Weighted clusters for the spin-1/2 ring-exchange model on the dice lattice, K = −0.2

Spins 1/2 sit on the infinite dice lattice (the dual of the tiling 3.6.3.6). Its 2D cell has three sites (A, B1, B2), and B1(1,0) is B1 shifted by (1,0) cells. Each cell's six bonds are equivalent, with J = 1: A–B1, A–B1(1,0), A–B1(0,1), A–B2, A–B2(−1,0), A–B2(0,−1).
H = Σ J Sᵢ·Sⱼ + K Σ R counts each bond once, with K = −0.2 and ħ = 1. Each cell has a term R on the rings A–B1(0,1)–A(0,1)–B2, A–B1(1,0)–A(1,−1)–B2(0,−1) and A–B1(1,0)–A(1,0)–B2. It is the cyclic permutation of the four spins plus its inverse. Bound the ground-state energy per site, e.

Bounds are rounded outwards (lower ones down, upper ones up). Gaps and percentages come from the printed numbers.

Let c be the mean of ⟨S·S⟩ over the bonds and r that of ⟨R⟩ over the rings. Then e = 2c − 0.2 r. One bond has S·S = −3/4, 1/4 at total spin 0, 1, with levels −0.75, 0.25. R lies between −2 and 2. Term by term, e ≥ −2 × 0.75 − 0.4 = −1.9000.

Any state bounds e from above. These repeat a unit along the given cell vectors, perhaps with commuting or disjoint gates on top, so that interval arithmetic can evaluate them on the infinite lattice.
optimized unit | repeated by | e ≤
three unentangled spins | (1,0) (0,1) | −0.5 + 10⁻⁶
one 15-site cluster | (2,−3) (1,1) | −0.6357
one 15-site cluster joined by three 4-site and one 3-site gate | (2,−3) (1,1) | −0.6792

For Anderson's cluster bound, spread one cell's total couplings, 6 for c and −0.6 for r, over the matching terms in a cluster, to make an operator W. Averaged over its symmetry copies, ⟨W⟩ = 3e in the ground state, so e ≥ λ/3 for its lowest eigenvalue λ. The weights can be tuned, and other terms added with weights that cancel over equivalent places, since neither changes that average. These are six of 44 clusters tried with tuned weights, each the best trade-off of bound and simplicity in its size range, except V, picked as a weaker contrast:
I, B1 with its three neighbours and two further sites: B1, A, A(−1,0), A(0,−1), B2(−1,0), B2(0,−1)
II, A with five of its six neighbours and two further sites: A, B1, B2(−1,0), B2(0,−1), B1(1,0), B1(0,1), A(−1,0), A(0,−1)
III, a bond with its seven neighbours and two further sites: A, B1, B2, B2(−1,0), B2(0,−1), A(−1,0), A(0,−1), B1(1,0), B1(0,1), A(1,0), A(0,1)
IV, A with its six neighbours and six further sites: A, B1, B2, B1(1,0), B1(0,1), B2(−1,0), B2(0,−1), A(1,0), A(−1,0), A(0,1), A(0,−1), A(1,−1), A(−1,1)
V, B1 with its three neighbours and nine further sites: B1, A, A(−1,0), A(0,−1), B2(−1,0), B2(0,−1), B2(−1,−1), B1(1,0), B1(−1,0), B1(0,1), B1(0,−1), B1(1,−1), B1(−1,1)
VI, A with its six neighbours and eight further sites: A, B1, B2(−1,0), B2(0,−1), B2, B1(1,0), B1(0,1), A(−1,0), A(0,−1), B2(−1,−1), A(1,−1), A(−1,1), A(1,0), A(0,1), B1(1,1)

The table has certified lower bounds on e, with the number of free weights in brackets. The gap is from a row's best bound to the best trial state's energy, relative to 0.6292, that state's depth below the infinite-temperature energy −0.05.
cluster | sites | bonds | equal weights | tuned weights | added pair terms | added four-site terms | gap | seconds
I | 6 | 7 | −1.1874 | −1.0182 (3) | −1.0181 (4) | −1.0106 (10) | 53% | <0.1
II | 8 | 9 | −1.0244 | −0.8149 (4) | −0.8023 (9) | −0.7778 (39) | 16% | 0.2
III | 11 | 14 | −0.9502 | −0.7357 (3) | −0.7308 (9) | −0.7206 (99) | 6.6% | 12
IV | 13 | 18 | −0.8925 | −0.7222 (1) | −0.7221 (2) | −0.7197 (10) | 6.4% | 2
V | 13 | 15 | −0.8183 | −0.8028 (2) | −0.7800 (7) | −0.7551 (67) | 12% | 15
VI | 15 | 22 | −0.9117 | −0.7216 (7) | −0.7143 (23) | not run | 5.6% | 21
On VI, tuned weights close 82% of the gap from −0.9117 and added pair terms 3.1%. The 11 sites of III beat the 13 of V by 0.0345.

Number the sites of IV from 1 to 13. Each row's terms share its weight evenly.
for | terms | equal weight | mean in a ground state of that W | tuned weight
c | 1–2, 1–3, 1–4, 1–5, 1–6, 1–7 | 2 | −0.275 | 6.4
c | 2–9, 2–11, 3–8, 3–10, 4–8, 4–12, 5–10, 5–13, 6–9, 6–13, 7–11, 7–12 | 4 | −0.429 | −0.4
r | 1–4–8–3, 1–4–12–7, 1–5–10–3, 9–2–1–6, 11–2–1–7, 13–5–1–6 | −0.6 | 0.688 | −0.6
Equal weights let c be −0.429 on 2–9 but −0.275 on the equivalent 1–2. Tuning gives these two terms the weights −0.033 and 1.1, and both means become −0.320 in a mixture of the tuned W's lowest states. For total Sᶻ = 1/2, 3/2, 5/2, 7/2, 9/2, W's lowest levels are −2.1674, −2.1645, −2.1570, −2.1342, −2.0839, and no other sector goes below the least of them. With these rounded weights, interval Cholesky factorization proves W ≥ −2.1674, so e ≥ −0.7225. The table's −0.7222 comes from a separate certificate, with the weights tuned to seven decimals.

The best lower bound is the table's entry for VI with added pair terms, whose certificate isn't printed. So −0.7143 ≤ e ≤ −0.6792, which is 0.1792 to 0.2143 below the unentangled state's −0.5. Diagonalizing 18 sites with periods (2,−2) (1,2) gives an uncertified −0.7060.
uncertified mean | optimum of cluster VI | best trial state | difference × coefficient in e
c | −0.3151 | −0.3085 | 0.0132
r | 0.4205 | 0.3115 | 0.0218
The last column adds up to 0.0350, which differs from cluster VI's gap of 0.0351 owing to rounding.

Retuning cluster IV, without added terms, at other values of K gives these bounds, beside its uncertified means:
K | e ≥ | c | r
−0.8 | −1.1721 | −0.19 | 0.99
−0.6 | −0.9838 | −0.23 | 0.88
−0.4 | −0.8285 | −0.28 | 0.66
0 | −0.6661 | −0.33 | 0.15
0.2 | −0.6728 | −0.31 | −0.28
0.6 | −0.9933 | −0.17 | −1.08
Used as a trial state at another K, the original ground state has energy e + (r)(K + 0.2), which can't be below that row's bound. Since e ≤ −0.6792, K = 0 gives r ≥ (−0.6661 + 0.6792)/0.2 ≥ 0.065 and K = −0.4 gives r ≤ (−0.8285 + 0.6792)/(−0.2) ≤ 0.747.